Testing seven moments of three qubits

X, Y, Z are Pauli matrices. Does any state have these means?
  (a) ⟨X₁⟩ = 0.1, ⟨X₃⟩ = 0.1, ⟨Z₂⟩ = 0.5, ⟨Z₁X₃⟩ = 0.5, ⟨Z₁Z₂⟩ = 1, ⟨Z₂X₃⟩ = 0.4, ⟨Z₁Z₂X₃⟩ = −0.2
  (b) ⟨X₁⟩ = 0.3, ⟨X₃⟩ = 0.5, ⟨Z₂⟩ = 0.5, ⟨Z₁X₃⟩ = 0.7, ⟨Z₁Z₂⟩ = 0.4, ⟨Z₂X₃⟩ = 0.5, ⟨Z₁Z₂X₃⟩ = 0.7
  (c) ⟨X₁⟩ = 0.5, ⟨X₃⟩ = −0.5, ⟨Z₂⟩ = −0.1, ⟨Z₁X₃⟩ = 0.1, ⟨Z₁Z₂⟩ = 0.5, ⟨Z₂X₃⟩ = 0.1, ⟨Z₁Z₂X₃⟩ = −0.5
  (d) ⟨X₁⟩ = 0.9, ⟨X₃⟩ = 0.3, ⟨Z₂⟩ = −0.9, ⟨Z₁X₃⟩ = 0.3, ⟨Z₁Z₂⟩ = −0.1, ⟨Z₂X₃⟩ = −0.3, ⟨Z₁Z₂X₃⟩ = −0.3

(a) For A = x₁ + x₂·Z₂ + x₃·Z₁X₃ + x₄·iY₁X₃ + x₅·Z₂X₃ with real x, every state has ⟨A†A⟩ = xᵀMx ≥ 0. Here Mᵢⱼ is the real part of ⟨Oᵢ†Oⱼ⟩, for the operators O in A:
  M₁₁ = 1; M₁₂ = ⟨Z₂⟩; M₁₃ = ⟨Z₁X₃⟩; M₁₄ = 0; M₁₅ = ⟨Z₂X₃⟩
  M₂₂ = 1; M₂₃ = ⟨Z₁Z₂X₃⟩; M₂₄ = 0; M₂₅ = ⟨X₃⟩
  M₃₃ = 1; M₃₄ = ⟨X₁⟩; M₃₅ = ⟨Z₁Z₂⟩
  M₄₄ = 1; M₄₅ = 0
  M₅₅ = 1
With the given numbers, M = [[1, 0.5, 0.5, 0, 0.4], [0.5, 1, −0.2, 0, 0.1], [0.5, −0.2, 1, 0.1, 1], [0, 0, 0.1, 1, 0], [0.4, 0.1, 1, 0, 1]]. No principal 2 × 2 minor is negative. Completing squares,
  10xᵀMx = (1/10)(x₃ + 10x₄)² + (1/10)(10x₁ + 5x₂ + 5x₃ + 4x₅)² + (1/30)(15x₂ − 9x₃ − 2x₅)² + (1/470)(47x₃ + 74x₅)² − (2386/705)x₅².

The squared forms are independent, so a negative coefficient makes xᵀMx negative for some x, and no state has these means. For example, A = 1 − Z₂ − 2Z₁X₃ + Z₂X₃ demands 7 − 2⟨Z₂⟩ − 4⟨Z₁X₃⟩ + 2⟨Z₂X₃⟩ + 4⟨Z₁Z₂X₃⟩ − 2⟨X₃⟩ − 4⟨Z₁Z₂⟩ ≥ 0, but 7 − 2·0.5 − 4·0.5 + 2·0.4 + 4·(−0.2) − 2·0.1 − 4 = −0.2.

(b) With the given numbers, M = [[1, 0.5, 0.7, 0, 0.5], [0.5, 1, 0.7, 0, 0.5], [0.7, 0.7, 1, 0.3, 0.4], [0, 0, 0.3, 1, 0], [0.5, 0.5, 0.4, 0, 1]]. Completing squares,
  10xᵀMx = (1/10)(3x₃ + 10x₄)² + (1/10)(10x₁ + 5x₂ + 7x₃ + 5x₅)² + (1/30)(15x₂ + 7x₃ + 5x₅)² + (1/15)(−x₃ + 10x₅)² + (5/2)x₃².

No square has a negative coefficient, which proves nothing by itself. But the means are those of 2|↑↑↑⟩ + 3|↑↑↓⟩ − 2|↑↓↓⟩ − |↓↑↑⟩ + |↓↑↓⟩ − |↓↓↓⟩ (with Z = 1 on ↑), of squared norm 20.

(c) With the given numbers, M = [[1, −0.1, 0.1, 0, 0.1], [−0.1, 1, −0.5, 0, −0.5], [0.1, −0.5, 1, 0.5, 0.5], [0, 0, 0.5, 1, 0], [0.1, −0.5, 0.5, 0, 1]]. Completing squares,
  10xᵀMx = (5/2)(x₃ + 2x₄)² + (1/10)(10x₁ − x₂ + x₃ + x₅)² + (1/740)(−49x₂ + 74x₃ + 49x₅)² + (5/29156)(197x₂ − 49x₅)² + (1230/197)x₅².

The means pass, and are those of |↑↑↑⟩ − 2|↑↑↓⟩ + |↑↓↑⟩ + 2|↓↑↑⟩ + 3|↓↓↑⟩ − |↓↓↓⟩, of squared norm 20.

(d) With the given numbers, M = [[1, −0.9, 0.3, 0, −0.3], [−0.9, 1, −0.3, 0, 0.3], [0.3, −0.3, 1, 0.9, −0.1], [0, 0, 0.9, 1, 0], [−0.3, 0.3, −0.1, 0, 1]]. Completing squares,
  10xᵀMx = (1/10)(9x₃ + 10x₄)² + (1/10)(10x₁ − 9x₂ + 3x₃ − 3x₅)² + (1/100)(−3x₂ + 10x₃ − x₅)² + (9/10100)(3x₂ + 101x₅)² + (182/101)x₂².

The means pass, and are those of 3|↑↓↑⟩ + |↑↓↓⟩ + |↓↑↑⟩ + 3|↓↓↑⟩, of squared norm 20.